Width of the first band of the optical superlattice −8 cos 4x + 15 cos 6x

An atom on the infinite line has H = −d²/dx² + V with V = −8 cos 4x + 15 cos 6x, of period π, in recoil units. Bound the width of band 1, counting the lowest as 1.

Bounds are rounded outwards (lower ones down, upper ones up). Percentages, and bounds on the width for this V, come from the printed numbers.

V is even, so by Floquet theory gap n lies between the levels aₙ and bₙ that grow out of cos nx and sin nx. Band 1 runs from a₀ to min(a₁, b₁), and bounding all three as below shows that these are a₀ and b₁. Adding the amplitudes gives V ≥ v = −23.

a₀ is the lowest level among 1, cos 2x, cos 4x, …, where
V × 1 = −8 cos 4x + 15 cos 6x
V cos 2x = −4 cos 2x + 7.5 cos 4x − 4 cos 6x + 7.5 cos 8x
V cos 4x = −4 + 7.5 cos 2x − 4 cos 8x + 7.5 cos 10x
V cos 6x = 7.5 − 4 cos 2x − 4 cos 10x + 7.5 cos 12x
V cos 8x = 7.5 cos 2x − 4 cos 4x − 4 cos 12x + 7.5 cos 14x
Twice the mean of f(H − E)g, for f and g up to cos 8x, is the matrix

  [−2E, 0, −8, 15, 0]
  [0, −E, 7.5, −4, 7.5]
  [−8, 7.5, 16 − E, 0, −4]
  [15, −4, 0, 36 − E, 0]
  [0, 7.5, −4, 0, 64 − E]

At E = −6.94 its pivots in Gaussian elimination (exact in sign) are 13.9, 6.94, 10.2, 7.97 and −0.0514. As one is negative, min–max gives a₀ < −6.94. On the omitted waves H − E ≥ q² + v − E, where q ≥ 10 is the wave number. So the Schur complement is at least the matrix minus Σ uuᵀ/(q² + v − E), with u each wave's column of couplings. For the lower bound take E = −7.15:

omitted | u | denominator
cos 10x | (0, 0, 7.5, −4, 0) | 100 − 23 + 7.15 = 84.15
cos 12x | (0, 0, 0, 7.5, −4) | 144 − 23 + 7.15 = 128.15
cos 14x | (0, 0, 0, 0, 7.5) | 196 − 23 + 7.15 = 180.15

The entries that change are
(3, 3): 23.15 − 56.25/84.15 ≈ 22.4816
(3, 4): 0 + 30/84.15 ≈ 0.3565
(4, 4): 43.15 − 16/84.15 − 56.25/128.15 ≈ 42.5209
(4, 5): 0 + 30/128.15 ≈ 0.2341
(5, 5): 71.15 − 16/128.15 − 56.25/180.15 ≈ 70.7129

The pivots become 14.3, 7.15, 10.1, 8.02 and 1.18. As none is negative, a₀ ≥ −7.15.

b₁ is the lowest level among sin x, sin 3x, sin 5x, …, where
V sin x = 4 sin 3x − 11.5 sin 5x + 7.5 sin 7x
V sin 3x = 4 sin x − 7.5 sin 3x − 4 sin 7x + 7.5 sin 9x
V sin 5x = −11.5 sin x − 4 sin 9x + 7.5 sin 11x
V sin 7x = 7.5 sin x − 4 sin 3x − 4 sin 11x + 7.5 sin 13x
V sin 9x = 7.5 sin 3x − 4 sin 5x − 4 sin 13x + 7.5 sin 15x
Up to sin 9x the matrix is

  [1 − E, 4, −11.5, 7.5, 0]
  [4, 1.5 − E, 0, −4, 7.5]
  [−11.5, 0, 25 − E, 0, −4]
  [7.5, −4, 0, 49 − E, 0]
  [0, 7.5, −4, 0, 81 − E]

At E = −7.01 its pivots are 8.01, 6.51, 10.4, 10.1 and −2.63. As one is negative, b₁ < −7.01. For the lower bound take E = −7.11:

omitted | u | denominator
sin 11x | (0, 0, 7.5, −4, 0) | 121 − 23 + 7.11 = 105.11
sin 13x | (0, 0, 0, 7.5, −4) | 169 − 23 + 7.11 = 153.11
sin 15x | (0, 0, 0, 0, 7.5) | 225 − 23 + 7.11 = 209.11

The entries that change are
(3, 3): 32.11 − 56.25/105.11 ≈ 31.5748
(3, 4): 0 + 30/105.11 ≈ 0.2854
(4, 4): 56.11 − 16/105.11 − 56.25/153.11 ≈ 55.5904
(4, 5): 0 + 30/153.11 ≈ 0.1959
(5, 5): 88.11 − 16/153.11 − 56.25/209.11 ≈ 87.7365

The pivots become 8.11, 6.64, 10.4, 10.3 and 1.54. As none is negative, b₁ ≥ −7.11.

So −0.17 ≤ b₁ − a₀ ≤ 0.14, which gives no useful lower bound on the width. With other numbers of waves in each sector:

waves | a₀ | b₁ | uncertainty/width | time
1 | [−20, 1] | [−16, 2] | 3.8×10⁵% | 3 ms
2 | [−16, 1] | [−11.9, −2.7] | 2.6×10⁵% | 3 ms
3 | [−9.4, −4.3] | [−8.0, −5.5] | 7.4×10⁴% | 2 ms
4 | [−7.40, −6.43] | [−7.20, −6.75] | 1.4×10⁴% | 2 ms
5 | [−7.15, −6.94] | [−7.106, −7.017] | 2930% | 2 ms
6 | [−7.106, −7.070] | [−7.092, −7.079] | 480% | 2 ms
7 | [−7.1010, −7.0969] | [−7.0905, −7.0890] | 55% | 2 ms
8 | [−7.10058, −7.10010] | [−7.09035, −7.09018] | 6.4% | 2 ms
9 | [−7.100541, −7.100493] | [−7.090333, −7.090319] | 0.61% | 3 ms
10 | [−7.1005377, −7.1005342] | [−7.09033139, −7.09033045] | 0.044% | 7 ms
11 | [−7.10053744, −7.10053717] | [−7.09033134, −7.09033127] | 0.0033% | 8 ms
12 | [−7.10053743, −7.10053740] | [−7.09033134, −7.09033133] | 0.00039% | 7 ms

The width therefore lies in [0.01020606, 0.01020610], about 1.0% of the free value 1 − 0.

A band's Wannier function is centred on x = 0 if its two edges have the same parity, and on π/2 otherwise (Kohn, Zak). Certified with up to 24 waves, and rounded outwards:

band | bottom | top | centre
1 | a₀ ≥ −7.101 | b₁ ≤ −7.090 | π/2
2 | a₁ ≥ −1.304 | a₂ ≤ −1.179 | 0
3 | b₂ ≥ 2.688 | b₃ ≤ 2.946 | 0

Changing one amplitude:

amplitude of cos 6x | width of band 1
−15 | [0.0102, 0.0103]
0 | [0.591, 0.592]
7.5 | [0.0540, 0.0541]
15 | [0.0102, 0.0103]
30 | [0.000628, 0.000629]
45 | [0.000055, 0.000056]